Lowest level of a quantum-well structure with 100 meV barriers

In this cross-section the outer rectangles reach to infinity. The inner columns are 5, 5 and 3 nm wide, and the inner rows, from the top, 5 and 3 nm high.

  1   [2]   3   [4]   5
 [6]  [7]  [8]  [9]  10
 11  [12] [13] [14]  15
 16  [17]  18   19   20

Brackets mark the well material, with V = 0 and effective mass m = 0.35. Elsewhere V = 100 meV and m = 0.4. Bound the lowest level E of −∇·c∇ + V in the plane, where c = (38.1/m) meV·nm², and its binding energy below the continuum of the quantum wells. Then bound the probabilities of some well-occupied rectangles.

Bounds, including those on the binding energy and probabilities, are rounded outwards (lower ones down, upper ones up). Gaps, binding energies and the probabilities' ranges come from the printed bounds.

In meV and nm, c = 108.9 in the well and 95.25 outside. Motion along any one column or row costs at least that line's one-dimensional lowest level ε.

line | well widths | ε ≥
column 1, 6, 11, 16 | 5 nm | 20.2
column 2, 7, 12, 17 | unbounded | 0
column 3, 8, 13, 18 | 8 nm | 10.2
column 4, 9, 14, 19 | unbounded | 0
column 5, 10, 15, 20 | no well | 100
row 1, 2, 3, 4, 5 | 5 nm and 3 nm | 20.2
row 6, 7, 8, 9, 10 | unbounded | 0
row 11, 12, 13, 14, 15 | 13 nm | 4.6
row 16, 17, 18, 19, 20 | 5 nm | 20.2

The outermost lines put the continuum's edge between 20.2084 and 20.2085. With ε as the potential along the other axis, and the smaller c throughout, the adiabatic bound is E ≥ 7.6 by columns and 7.1 by rows. Hard walls around a 13×8 nm rectangle give E ≤ 108.9×233π²/10816 ≤ 23.2, too high to show binding.

Hersch's method gives each shared border its own number p, and adds p∫ψ² over that border to the energy on one side and −p∫ψ² on the other, which changes nothing in total. Each rectangle then separates into intervals with these Robin coefficients at their ends (c∂ψ/∂n + pψ = 0), and E is at least the lowest rectangle's level. The table gives each interval's two coefficients and its ground state, with rounded constants and coordinates measured within the rectangle, and adds up the exact levels, each rounded down.

rectangle | x ends: ground state | y ends: ground state | level ≥
1 | (open, −66): exp(0.693x) | (−64, open): exp(−0.672y) | 100 − 45.8 − 43.1 = 11.1
2 | (66, 58): sin(0.388x + 0.57) | (−24, open): exp(−0.220y) | 16.4 − 5.3 = 11.1
3 | (−58, −42): cosh(0.623(5−x) − 0.88) | (−70, open): exp(−0.735y) | 100 − 37.0 − 51.5 = 11.5
4 | (42, 88): sin(0.536(3−x) + 0.59) | (−47, open): exp(−0.432y) | 31.3 − 20.3 = 11.0
5 | (−88, open): exp(−0.924x) | (−26, open): exp(−0.273y) | 100 − 81.4 − 7.1 = 11.5
6 | (open, −25): exp(0.230x) | (64, 64): cos(0.393y − 0.98) | −5.8 + 16.7 = 10.9
7 | (25, 6): cos(0.214x − 0.82) | (10, 24): cos(0.229y − 0.38) | 5.0 + 5.7 = 10.7
8 | (−6, 22): sin(0.121(5−x) + 0.54) | (10, 70): sin(0.291(5−y) + 0.42) | 1.5 + 9.1 = 10.6
9 | (−22, 95): sin(0.167(3−x) + 0.19) | (11, 47): sin(0.273(5−y) + 0.56) | 3.0 + 8.0 = 11.0
10 | (−95, open): exp(−0.997x) | (10, 26): cos(0.247y − 0.40) | 100 − 94.8 + 5.8 = 11.0
11 | (open, −64): exp(0.672x) | (10, −64): cosh(0.688y + 0.15) | 100 − 43.1 − 45.1 = 11.8
12 | (64, 7): sin(0.273x + 0.44) | (26, −10): sin(0.153y + 0.57) | 8.1 + 2.5 = 10.6
13 | (−7, 25): sin(0.119(5−x) + 0.48) | (77, −10): sin(0.292y + 0.39) | 1.5 + 9.2 = 10.7
14 | (−25, 95): sin(0.0920(3−x) + 0.10) | (100, −11): sin(0.310y + 0.33) | 0.9 + 10.4 = 11.3
15 | (−95, open): exp(−0.997x) | (58, −10): sin(0.261y + 0.41) | 100 − 94.8 + 6.4 = 11.6
16 | (open, −91): exp(0.955x) | (open, −10): exp(0.105y) | 100 − 87.0 − 1.1 = 11.9
17 | (91, 50): sin(0.397x + 0.44) | (open, −26): exp(0.239y) | 17.1 − 6.3 = 10.8
18 | (−50, −9): cosh(0.532(5−x) − 0.18) | (open, −77): exp(0.808y) | 100 − 27.0 − 62.3 = 10.7
19 | (9, 71): sin(0.424(3−x) + 0.52) | (open, −100): exp(1.05y) | 100 + 17.1 − 105.0 = 12.1
20 | (−71, open): exp(−0.745x) | (open, −58): exp(0.609y) | 100 − 53.0 − 35.4 = 11.6

Hence E ≥ 10.6, set by rectangles 8 and 12. Subdividing tightens this. Each row below uses the optimal p on its grid for the lower bound, and Rayleigh–Ritz with piecewise biquadratic functions for the upper one. Those end in exponential tails.

parts per inner side | per open side | numbers p | lower | upper | gap/binding | time
1 | 1 | 31 | 10.84 | 12.46 | 18% | 10 ms
2 | 2 | 142 | 11.14 | 11.38 | 2.7% | 30 ms
4 | 4 | 604 | 11.259 | 11.323 | 0.72% | 80 ms
8 | 8 | 2488 | 11.300 | 11.318 | 0.20% | 0.5 s
16 | 17 | 10676 | 11.3124 | 11.3165 | 0.046% | 3.7 s

It binds by 8.8919 to 8.8961 meV (the table divides by the first), where the adiabatic bound allows 12.7 and the certificate 9.7.

Add a potential ±v where the ground state has probability P. As a trial state it gives E(±v) ≤ E ± vP, so with E ≤ 11.3165, Hersch's lower bounds on E(+v) and E(−v) confine P.

place | v | E(+v) ≥ | E(−v) ≥ | proved range of P | best trial state
7 | 1 | 11.6027 | 10.9855 | 28.6% to 33.1% | 30.9%
8 | 1 | 11.5263 | 11.0623 | 20.9% to 25.5% | 23.2%
12 | 2 | 11.5423 | 11.0378 | 11.2% to 14.0% | 12.6%
13 | 2 | 11.4938 | 11.0907 | 8.8% to 11.3% | 10.1%
the barrier | 5 | 11.4307 | 11.1630 | 2.2% to 3.1% | 2.7%